Relaxation rate of a birth–death process with stimulated and spontaneous emission

A count n = 0, 1, 2, … rises by one at rate b(n) = 0.2n(n − 1) + 2(n + 1) (pairwise autocatalysis + stimulated and spontaneous emission) and falls by one at rate d(n) = n(n + 2) + 10n/(n² + 4) (recombination with an excess partner + substrate-inhibited removal). Bound the generator's gap Δ, with no cut-off on n.

Bounds are rounded outwards (lower ones down, upper ones up), and the constant B in Hardy's inequality is rounded up. Percentages come from the printed bounds.

For any observable f, the differences f(n+1) − f(n) decay under a tridiagonal matrix whose row n is −d(n), a(n) = b(n) + d(n+1), −b(n+1). Constants drop out, so its lowest level is Δ. A positive trial vector with successive ratios v(n) gives Chen's Barta-type bound Δ ≥ inf κ(n), κ = a(n) − d(n)/v(n−1) − b(n+1)v(n).
With v = 1, κ = (8n⁵ + 21n⁴ + 82n³ + 59n² + 150n + 300)/[5(n² + 2n + 5)(n² + 4)], and runs 3, 3.1, 4.01, 357/65, 7.12, 509/58, …. Its least value is at n = 0, so Δ ≥ 3.

From π(n+1)/π(n) = b(n)/d(n+1), the equilibrium π runs 0.610, 0.244, 0.093, 0.034, 0.012, 0.0041, …, with median 0. Hardy's inequality gives Δ ≥ 1/(4B), where B is the largest product of a tail's probability and the resistance Σ1/(πb) between it and the median. From the unrounded π, the largest is 0.390 × 0.819 for n ≥ 1. So Δ ≥ 1/(4 × 0.32) ≥ 0.781.

To force κ ≥ x, take p(n) = b(n+1)v(n) from the pivots p(n) = a(n) − x − b(n)d(n)/p(n−1):
n | b | d | a | p at x = 3.52, rounded down | at 3.53, up
0 | 2 | 0 | 7 | 3.48 | 3.47
1 | 4 | 5 | 14.5 | 5.23 | 5.21
2 | 6.4 | 10.5 | 1541/65 | 7.33 | 7.28
3 | 9.2 | 225/13 | 35.2 | 9.95 | 9.8
4 | 12.4 | 26 | 7123/145 | 13.2 | 12.7
5 | 16 | 1065/29 | 65.5 | 17.4 | 15.8
6 | 20 | 49.5 | 4469/53 | 23.9 | 18.2
7 | 24.4 | 3409/53 | 8974/85 | 36.3 | 15.9
8 | 29.2 | 1380/17 | 10987/85 | – | −23.3
As p(7) ≥ b(8), continue with v = 1. Then κ(8 + j) − 3.52 ≥ (40j⁵ + 1617j⁴ + 26378j³ + 216447j² + 891038j + 1468460)/[25(j² + 16j + 68)(j² + 18j + 85)] ≥ 0, so Δ ≥ 3.52. The pivot −23.3 shows that a finite block has a level at or below 3.53, so Δ ≤ 3.53.

The same two tests, with x optimized:
pivots kept | tail v | Δ ≥ | Δ ≤ | width over the best upper bound | seconds
2 | 1 | 3.04 | 4.92 | 53% | 0.2
3 | 1 | 3.23 | 4.13 | 26% | 0.2
5 | 1 | 3.480 | 3.626 | 4.1% | 0.2
7 | 1 | 3.5219 | 3.540 | 0.51% | 0.2
9 | 1 | 3.52604 | 3.5277 | 0.047% | 0.2
10 | 1 | 3.52629 | 3.52678 | 0.014% | 0.2
12 | 1 | 3.52638 | 3.52643 | 0.0014% | 0.2

So 3.52638 ≤ Δ ≤ 3.52643, a width of 0.0014% of the upper bound. Hardy reaches 22% of that bound, and v = 1 reaches 85%. The test function n has ⟨b⟩/Var n ≈ 3.37/0.925, about 1.03 times that bound (uncertified).